A stack of four layers of electrons

Fermions with the Coulomb interaction fill parallel planes, each with density 1/(πr_s²) and a neutralizing background in that plane, with no tunnelling. In Hartree units, we bound the ground-state energy per particle, ε, for d = 1.5, 5 and 10.

Layer | Height z | Charge | r_s | Flavours | Principal masses
1 | 0 | −1 | 6 | 4 | 2
2 | d | −1 | 5 | 2 | 1
3 | 2d | −1 | 5 | 6 | 1
4 | 3d | −1 | 4 | 2 | 1, 2

Bounds on ε are rounded outwards (lower ones down, upper ones up). Gaps and the trial's gain come from the printed numbers.

A layer with ν flavours has kinetic energy at least t = 1/(ν m r_s²), and its Fermi sea has the exchange energy −8/(3π√ν r_s), with m the masses' geometric mean and exchange reduced by the ellipse. From above, each layer is independently a sea, a polarized sea or a crystal (a polarized determinant of Gaussians on a triangular lattice). Let x be its share of the particles.

Layer | Share x | t | Exchange | Best state | Kinetic | Potential
1 | 100/613 | 0.00347 | −0.0707 | crystal | 0.0240 | −0.1624
2 | 144/613 | 0.0200 | −0.120 | crystal | 0.0504 | −0.1833
3 | 144/613 | 0.00667 | −0.0693 | crystal | 0.0504 | −0.1833
4 | 225/613 | 0.0221 | −0.149 | crystal | 0.0590 | −0.2292
So Σxt = 0.0149 and ε ≤ −0.147.

From below (Onsager, Lieb–Narnhofer), smear each charge of layer i, and its background, over a ball of radius Rᵢ, and let zᵢⱼ be the layers' distances. By Newton's theorem that can only lower repulsion. The smeared energy is positive, once the self-energies 3x/(5R) are added. A sheet's potential is −2πn|z|, so unsmearing the backgrounds costs xᵢ⟨|zᵢⱼ + h − h′| − zᵢⱼ⟩/r_s,j² for each ordered pair of layers, h and h′ being heights in their balls. Within a layer that's 18xR/(35r_s²). For hollow shells 3/5 and 18/35 become 1/2 and 2/3.

d = 1.5 | 1 | 2 | 3 | 4
R | 3.7 | 3.2 | 3 | 3.3
R/r_s | 0.62 | 0.64 | 0.60 | 0.83
self-energy | 0.0265 | 0.0440 | 0.0470 | 0.0667
own background | 0.0086 | 0.0155 | 0.0145 | 0.0389
The overlap 3–4 (3 + 3.3 > 1.5) costs 0.0156, 2–3 (3.2 + 3 > 1.5) costs 0.0096, 1–2 (3.7 + 3.2 > 1.5) costs 0.0086, 2–4 (3.2 + 3.3 > 3) costs 0.0035, 1–3 (3.7 + 3 > 3) costs 0.0018 and 1–4 (3.7 + 3.3 > 4.5) costs 0.0004. So ε ≥ 0.0149 − 0.1842 − 0.0775 − 0.0395, which certifies −0.287.

d = 5 | 1 | 2 | 3 | 4
R | 5.4 | 4.6 | 4.5 | 4.1
R/r_s | 0.90 | 0.92 | 0.90 | 1.0
self-energy | 0.0181 | 0.0306 | 0.0313 | 0.0537
own background | 0.0126 | 0.0222 | 0.0217 | 0.0484
The overlap 1–2 (5.4 + 4.6 > 5) costs 0.0017, 3–4 (4.5 + 4.1 > 5) costs 0.0014 and 2–3 (4.6 + 4.5 > 5) costs 0.0014. So ε ≥ 0.0149 − 0.1337 − 0.1049 − 0.0045, which certifies −0.229.

d = 10 | 1 | 2 | 3 | 4
R | 6.5 | 5.4 | 5.4 | 4.3
R/r_s | 1.1 | 1.1 | 1.1 | 1.1
self-energy | 0.0151 | 0.0261 | 0.0261 | 0.0512
own background | 0.0151 | 0.0261 | 0.0261 | 0.0507
The overlaps 1–2 and 2–3 together cost less than 0.0001. So ε ≥ 0.0149 − 0.1185 − 0.1180 − 0.0001, which certifies −0.222.

ε ≥ | d = 1.5 | d = 5 | d = 10
equal shells | −0.302 (R = 2.6) | −0.240 (R = 3.6) | −0.234 (R = 4)
unequal shells | −0.301 | −0.238 | −0.231
unequal balls | −0.287 | −0.229 | −0.222
best gap/0.162, the trial's gain over Σxt | 86% | 51% | 46%